Euler–Rayleigh sums for a finite-range well in three dimensions

(a) A particle in three dimensions has H = p² − λv, with ħ = 1, v = 1 − r³ for r < 1 and v = 0 beyond. Enclose the coupling λ₁ above which it has a negative level. Also bound the next such coupling λ₂ with the same symmetry.
(b) Enclose the coupling λ₁ above which it has a negative level with angular momentum ℓ = 1. The rest is as in (a).
(c) Enclose the coupling λ₁ above which it has a negative level with angular momentum ℓ = 2. The rest is as in (a).

Bounds are rounded outwards (lower ones down, upper ones up). Gaps and percentages come from the rounded numbers as printed.

(a) The lowest state f is radial. Here ∇²f = f″ + 2f′/r, with weight r². At zero energy f ∝ 1/r outside, so f′(1) = −f(1). The regular solution of −∇²f = λvf is Σ(−λ)ᵏfₖ, with f₀ = 1, and each rⁿ in vfₖ puts rⁿ⁺²/((n + 2)(n + 3)) into fₖ₊₁. With cₖ = fₖ(1) + fₖ′(1), Σ(−λ)ᵏcₖ is entire of order ½ and equals Π(1 − λ/λⱼ). Newton's identities give sₖ = Σλⱼ⁻ᵏ, and sₖ^(−1/k) < λ₁ < sₖ₋₁/sₖ.

Order 1:
  f₁ = r²/6 − r⁵/30
  c₁ = 1/2 − 1/5 = 3/10
  s₁ = c₁ = 3/10
so λ₁ ≥ 3.333.

Order 2:
  f₂ = r⁴/120 − r⁷/280 + r¹⁰/3300
  c₂ = 1/24 − 1/35 + 1/300 = 23/1400
  s₂ = c₁s₁ − 2c₂ = 9/100 − 23/700 = 2/35
so λ₁ ≥ 4.183 and λ₁ ≤ 5.25.

Order 3:
  f₃ = r⁶/5040 − r⁹/7560 + 179r¹²/7207200 − r¹⁵/792000
  c₃ = 1/720 − 1/756 + 179/554400 − 1/49500 = 3067/8316000
  s₃ = c₁s₂ − c₂s₁ + 3c₃ = 3/175 − 69/14000 + 3067/2772000 = 211/15840
so λ₁ ≥ 4.2184 and λ₁ ≤ 4.2898.

So 4.2184 ≤ λ₁ ≤ 4.2898, a gap of 1.7% of λ₁ itself. Numerically (uncertified) λ₁ ≈ 4.22127. On the same scale the lower bounds 3.3330, 4.1830 and 4.2184 miss it by 21%, 0.91% and 0.068%, and the upper bounds 5.2500 and 4.2898 by 24% and 1.6%.

Removing the first term from s₂, which works best, gives λ₂ ≥ (2/35 − 1/4.2898²)^(−1/2) ≥ 18.8, against about 34.3 (uncertified).

(b) Writing ψ = rYf(r), with Y a spherical harmonic, makes f a radial function in 5 dimensions, with ∇²f = f″ + 4f′/r and weight r⁴. At zero energy f ∝ 1/r³ outside, so f′(1) = −3f(1). The regular solution of −∇²f = λvf is Σ(−λ)ᵏfₖ, with f₀ = 1, and each rⁿ in vfₖ puts rⁿ⁺²/((n + 2)(n + 5)) into fₖ₊₁. With cₖ = fₖ(1) + fₖ′(1)/3, Σ(−λ)ᵏcₖ is entire of order ½ and equals Π(1 − λ/λⱼ).

Order 1:
  f₁ = r²/10 − r⁵/40
  c₁ = 1/6 − 1/15 = 1/10
  s₁ = c₁ = 1/10
so λ₁ ≥ 10.

Order 2:
  f₂ = r⁴/280 − r⁷/560 + r¹⁰/5200
  c₂ = 1/120 − 1/168 + 1/1200 = 9/2800
  s₂ = c₁s₁ − 2c₂ = 1/100 − 9/1400 = 1/280
so λ₁ ≥ 16.73 and λ₁ ≤ 28.

Order 3:
  f₃ = r⁶/15120 − r⁹/20160 + r¹²/91000 − r¹⁵/1404000
  c₃ = 1/5040 − 1/5040 + 1/18200 − 1/234000 = 83/1638000
  s₃ = c₁s₂ − c₂s₁ + 3c₃ = 1/2800 − 9/28000 + 83/546000 = 41/218400
so λ₁ ≥ 17.46 and λ₁ ≤ 19.03.

So 17.46 ≤ λ₁ ≤ 19.03, a gap of 8.9% of λ₁ itself. Numerically (uncertified) λ₁ ≈ 17.611. On the same scale the lower bounds 10.00, 16.73 and 17.46 miss it by 43%, 5.0% and 0.86%, and the upper bounds 28.00 and 19.03 by 59% and 8.1%.

Removing the first term from s₂, which works best, gives λ₂ ≥ (1/280 − 1/19.03²)^(−1/2) ≥ 35.1, against about 62.4 (uncertified).

(c) Writing ψ = r²Yf(r), with Y a spherical harmonic, makes f a radial function in 7 dimensions, with ∇²f = f″ + 6f′/r and weight r⁶. At zero energy f ∝ 1/r⁵ outside, so f′(1) = −5f(1). The regular solution of −∇²f = λvf is Σ(−λ)ᵏfₖ, with f₀ = 1, and each rⁿ in vfₖ puts rⁿ⁺²/((n + 2)(n + 7)) into fₖ₊₁. With cₖ = fₖ(1) + fₖ′(1)/5, Σ(−λ)ᵏcₖ is entire of order ½ and equals Π(1 − λ/λⱼ).

Order 1:
  f₁ = r²/14 − r⁵/50
  c₁ = 1/10 − 1/25 = 3/50
  s₁ = c₁ = 3/50
so λ₁ ≥ 16.6.

Order 2:
  f₂ = r⁴/504 − 4r⁷/3675 + r¹⁰/7500
  c₂ = 1/280 − 16/6125 + 1/2500 = 333/245000
  s₂ = c₁s₁ − 2c₂ = 9/2500 − 333/122500 = 27/30625
so λ₁ ≥ 33.6 and λ₁ ≤ 68.1.

Order 3:
  f₃ = r⁶/33264 − 271r⁹/11113200 + 449r¹²/74970000 − r¹⁵/2250000
  c₃ = 1/15120 − 271/3969000 + 449/22050000 − 1/562500 = 4079/248062500
  s₃ = c₁s₂ − c₂s₁ + 3c₃ = 81/1531250 − 999/12250000 + 4079/82687500 = 977/47250000
so λ₁ ≥ 36.43 and λ₁ ≤ 42.64.

So 36.43 ≤ λ₁ ≤ 42.64, a gap of 17% of λ₁ itself. Numerically (uncertified) λ₁ ≈ 37.253. On the same scale the lower bounds 16.60, 33.60 and 36.43 miss it by 55%, 9.8% and 2.2%, and the upper bounds 68.10 and 42.64 by 83% and 14%.

Removing the first term from s₂, which works best, gives λ₂ ≥ (27/30625 − 1/42.64²)^(−1/2) ≥ 54.9, against about 96.5 (uncertified).